A one-dimensional cluster A₂B₂ with contact forces

The real line holds two bosons A of mass 1 and two bosons B of mass 1. H = Σpᵢ²/2mᵢ + Σgᵢⱼδ(xᵢ − xⱼ) over six pairs (ħ = 1), where g(AA) = −2, g(AB) = −2 and g(BB) = 1. Is A₂B₂ stable, and where is the bottom E of its spectrum?

Decimal bounds, including those on the margin of stability, are rounded outwards (lower ones down, upper ones up). Percentages come from the printed bounds.

A pair of reduced mass μ has the cusp exp(−κ|x|), with κ = −μg: κ(AA) = 2 × 1/2 = 1, κ(AB) = 2 × 1/2 = 1 and κ(BB) = −1 × 1/2 = −1/2. So A₂ is bound at −½ × 1 × 2 = −1 and AB is bound at −½ × 1 × 2 = −1.

Hall–Post: the internal kinetic energy is the sum of the pairs' relative ones with weights (mᵢ + mⱼ)/4, and each weight divides that pair's energy. Dropping the BB repulsion leaves E ≥ −1/(1/2) − 4 × 1/(1/2) = −10.

Barta: E is at least the least Hψ/ψ of any positive ψ. The product ψ of the six cusps cancels every δ, and decays in each gap at the rate a = Σκ of the pairs spanning it. With vᵢ = −∂ᵢ ln ψ/mᵢ, the four orderings up to reflection have
ordering | a | v | Hψ/ψ = −Σ½mv² | probability
AABB | 3, 4, 3/2 | −3, −1, 5/2, 3/2 | −9/2 − 1/2 − 25/8 − 9/8 = −37/4 | 5/23
ABAB | 3, 5/2, 3/2 | −3, 1/2, 1, 3/2 | −9/2 − 1/8 − 1/2 − 9/8 = −25/4 | 8/23
ABBA | 3, 5/2, 3 | −3, 1/2, −1/2, 3 | −9/2 − 1/8 − 1/8 − 9/2 = −37/4 | 2/23
BAAB | 3/2, 5/2, 3/2 | −3/2, −1, 1, 3/2 | −9/8 − 1/2 − 1/2 − 9/8 = −13/4 | 8/23
The least value, in AABB and ABBA, proves E ≥ −37/4 = −9.2500. The probabilities go as 1/Πa, halved for ABBA and BAAB with no separate mirror image, and averaging gives E ≤ −563/92 ≤ −6.1195.

The v need not be a gradient. Squaring ∂ᵢ + mᵢvᵢ proves E ≥ −max Σ½mv² whenever the separation speeds of two neighbours, before and after their exchange, add up to at least −2g: 4 for AA, 4 for AB and −2 for BB. The optimum rounds to this, with v reversed and negated in mirror images.
ordering | v | Σ½mv²
AABB | −2.64, −0.64, 2.13, 1.13 | 6.5965
ABAB | −2.83, −0.2, 1.03, 2.01 | 6.57495
ABBA | −2.52, 0.5, −0.5, 2.52 | 6.6004
BAAB | −2.37, −1, 1, 2.37 | 6.6169
In ABAB, for instance, AB has 2.63 + 1.37 = 4 with BAAB, BA has 1.23 + 2.77 = 4 with AABB and AB has 0.98 + 3.02 = 4 with ABBA. Hence E ≥ −6.6169.

For an upper bound, let the rate in a gap depend freely on the two groups that it separates: a = 2.8 for A–AB₂, 1.9 for B–A₂B, 3.8 for A₂–B₂ and 2.8 for AB–AB.
ordering | probability, rounded to sum to 1 | v | Σ½mv² | contacts Σga
AABB | 0.2619 | −2.8, −1, 1.9, 1.9 | 8.030 | −5.6 − 7.6 + 1.9 = −11.3
ABAB | 0.3555 | −2.8, 0, 0.9, 1.9 | 6.130 | −5.6 − 5.6 − 3.8 = −15
ABBA | 0.1207 | −2.8, 0, 0, 2.8 | 7.840 | −5.6 + 2.8 − 5.6 = −8.4
BAAB | 0.2619 | −1.9, −0.9, 0.9, 1.9 | 4.420 | −3.8 − 5.6 − 3.8 = −13.2
The unrounded entries give E ≤ −6.3772, and sums of 3, 8 and 24 such functions, with identical particles told apart and then symmetrized, give −6.4262, −6.4537 and −6.4568 (1.3 s).

Against E ≤ −6.4568, relative gaps are 55% for Hall–Post, 43% for Barta and 2.1% for the unrounded v, whose bound is −6.5939 (80 ms). Dropping the BB repulsion lowers that to −7.390. Uncertified, the optimum's multipliers (and the trial state) give probability 0.341 (0.358) to ABAB, 0.317 (0.285) to AABB and 0.205 (0.240) to BAAB, the trial state's three likeliest orderings, while ⟨δ⟩ is 1.53 (1.51) for AA, 1.35 (1.33) for AB and 0.64 (0.76) for BB.

The same bound on the fragments gives thresholds of −4 for B + A₂B, −2 for AB + AB, at least −1.8019 for A + AB₂ and −1 for A₂ + B₂. So A₂B₂ is stable, by at least 2.4568 and at most 2.5939, against B + A₂B.